Testing seven moments of three qubits

X, Y, Z are Pauli matrices. Does any state have these means?
  (a) ⟨X₃⟩ = −0.8, ⟨Z₃⟩ = −0.7, ⟨Y₁Y₂⟩ = 0.1, ⟨Y₁Y₃⟩ = 0.3, ⟨Y₂Y₃⟩ = 0.5, ⟨Y₁Y₂X₃⟩ = 0.1, ⟨Y₁Y₂Z₃⟩ = −0.4
  (b) ⟨X₃⟩ = 0.5, ⟨Z₃⟩ = −0.7, ⟨Y₁Y₂⟩ = −0.7, ⟨Y₁Y₃⟩ = 0, ⟨Y₂Y₃⟩ = 0.1, ⟨Y₁Y₂X₃⟩ = −0.7, ⟨Y₁Y₂Z₃⟩ = 0.5
  (c) ⟨X₃⟩ = 0.4, ⟨Z₃⟩ = −0.4, ⟨Y₁Y₂⟩ = −0.8, ⟨Y₁Y₃⟩ = 0.8, ⟨Y₂Y₃⟩ = −0.3, ⟨Y₁Y₂X₃⟩ = −0.2, ⟨Y₁Y₂Z₃⟩ = 0
  (d) ⟨X₃⟩ = −0.8, ⟨Z₃⟩ = −0.5, ⟨Y₁Y₂⟩ = 0.9, ⟨Y₁Y₃⟩ = 0.3, ⟨Y₂Y₃⟩ = 0.3, ⟨Y₁Y₂X₃⟩ = −0.4, ⟨Y₁Y₂Z₃⟩ = −0.5

(a) For A = x₁·iY₂ + x₂·X₃ + x₃·iY₁Z₃ + x₄·iY₂Z₃ + x₅·Y₁Y₃ with real x, every state has ⟨A†A⟩ = xᵀMx ≥ 0. Here Mᵢⱼ is the real part of ⟨Oᵢ†Oⱼ⟩, for the operators O in A:
  M₁₁ = 1; M₁₂ = 0; M₁₃ = ⟨Y₁Y₂Z₃⟩; M₁₄ = ⟨Z₃⟩; M₁₅ = 0
  M₂₂ = 1; M₂₃ = ⟨Y₁Y₃⟩; M₂₄ = ⟨Y₂Y₃⟩; M₂₅ = 0
  M₃₃ = 1; M₃₄ = ⟨Y₁Y₂⟩; M₃₅ = −⟨X₃⟩
  M₄₄ = 1; M₄₅ = −⟨Y₁Y₂X₃⟩
  M₅₅ = 1
With the given numbers, M = [[1, 0, −0.4, −0.7, 0], [0, 1, 0.3, 0.5, 0], [−0.4, 0.3, 1, 0.1, 0.8], [−0.7, 0.5, 0.1, 1, −0.1], [0, 0, 0.8, −0.1, 1]]. No principal 2 × 2 minor is negative. Completing squares,
  10xᵀMx = (1/10)(10x₁ − 4x₃ − 7x₄)² + (1/10)(10x₂ + 3x₃ + 5x₄)² + (1/10)(8x₃ − x₄ + 10x₅)² + (5/2)(−x₃ + x₄)² − (7/5)x₃².

The squared forms are independent, so a negative coefficient makes xᵀMx negative for some x, and no state has these means. For example, A = 3iY₂ − 2X₃ + 3iY₁Z₃ + 2iY₂Z₃ − 2Y₁Y₃ demands 30 + 18⟨Y₁Y₂Z₃⟩ + 12⟨Z₃⟩ − 12⟨Y₁Y₃⟩ − 8⟨Y₂Y₃⟩ + 12⟨Y₁Y₂⟩ + 12⟨X₃⟩ + 8⟨Y₁Y₂X₃⟩ ≥ 0, but 30 + 18·(−0.4) + 12·(−0.7) − 12·0.3 − 8·0.5 + 12·0.1 + 12·(−0.8) + 8·0.1 = −0.8.

(b) With the given numbers, M = [[1, 0, 0.5, −0.7, 0], [0, 1, 0, 0.1, 0], [0.5, 0, 1, −0.7, −0.5], [−0.7, 0.1, −0.7, 1, 0.7], [0, 0, −0.5, 0.7, 1]]. Completing squares,
  10xᵀMx = (1/10)(10x₂ + x₄)² + (1/10)(10x₁ + 5x₃ − 7x₄)² + (1/20)(−7x₃ + 10x₄ + 14x₅)² + (1/20)(−x₃ + 2x₅)² + 5x₃².

No square has a negative coefficient, which proves nothing by itself. But the means are those of |↑↑↑⟩ + 3|↑↑↓⟩ + |↑↓↑⟩ − 2|↓↑↓⟩ + |↓↓↑⟩ + 2|↓↓↓⟩ (with Z = 1 on ↑), of squared norm 20.

(c) With the given numbers, M = [[1, 0, 0, −0.4, 0], [0, 1, 0.8, −0.3, 0], [0, 0.8, 1, −0.8, −0.4], [−0.4, −0.3, −0.8, 1, 0.2], [0, 0, −0.4, 0.2, 1]]. Completing squares,
  10xᵀMx = (2/5)(5x₁ − 2x₄)² + (2/5)(−2x₃ + x₄ + 5x₅)² + (1/10)(10x₂ + 8x₃ − 3x₄)² + (2/25)(5x₃ − 12x₄)² − (221/50)x₄².

No state has these means: A = iY₂ − 2X₃ + 3iY₁Z₃ + 2iY₂Z₃ + Y₁Y₃ demands 19 + 6⟨Y₁Y₂Z₃⟩ + 4⟨Z₃⟩ − 12⟨Y₁Y₃⟩ − 8⟨Y₂Y₃⟩ + 12⟨Y₁Y₂⟩ − 6⟨X₃⟩ − 4⟨Y₁Y₂X₃⟩ ≥ 0, but 19 + 4·(−0.4) − 12·0.8 − 8·(−0.3) + 12·(−0.8) − 6·0.4 − 4·(−0.2) = −1.

(d) With the given numbers, M = [[1, 0, −0.5, −0.5, 0], [0, 1, 0.3, 0.3, 0], [−0.5, 0.3, 1, 0.9, 0.8], [−0.5, 0.3, 0.9, 1, 0.4], [0, 0, 0.8, 0.4, 1]]. Completing squares,
  10xᵀMx = (5/2)(2x₁ − x₃ − x₄)² + (2/5)(4x₃ + 2x₄ + 5x₅)² + (1/10)(10x₂ + 3x₃ + 3x₄)² + (1/5)(x₃ + 12x₄)² − (119/5)x₄².

No state has these means: A = iY₂ + 3iY₁Z₃ − iY₂Z₃ − 2Y₁Y₃ demands 15 + 6⟨Y₁Y₂Z₃⟩ − 2⟨Z₃⟩ − 6⟨Y₁Y₂⟩ + 12⟨X₃⟩ − 4⟨Y₁Y₂X₃⟩ ≥ 0, but 15 + 6·(−0.5) − 2·(−0.5) − 6·0.9 + 12·(−0.8) − 4·(−0.4) = −0.4.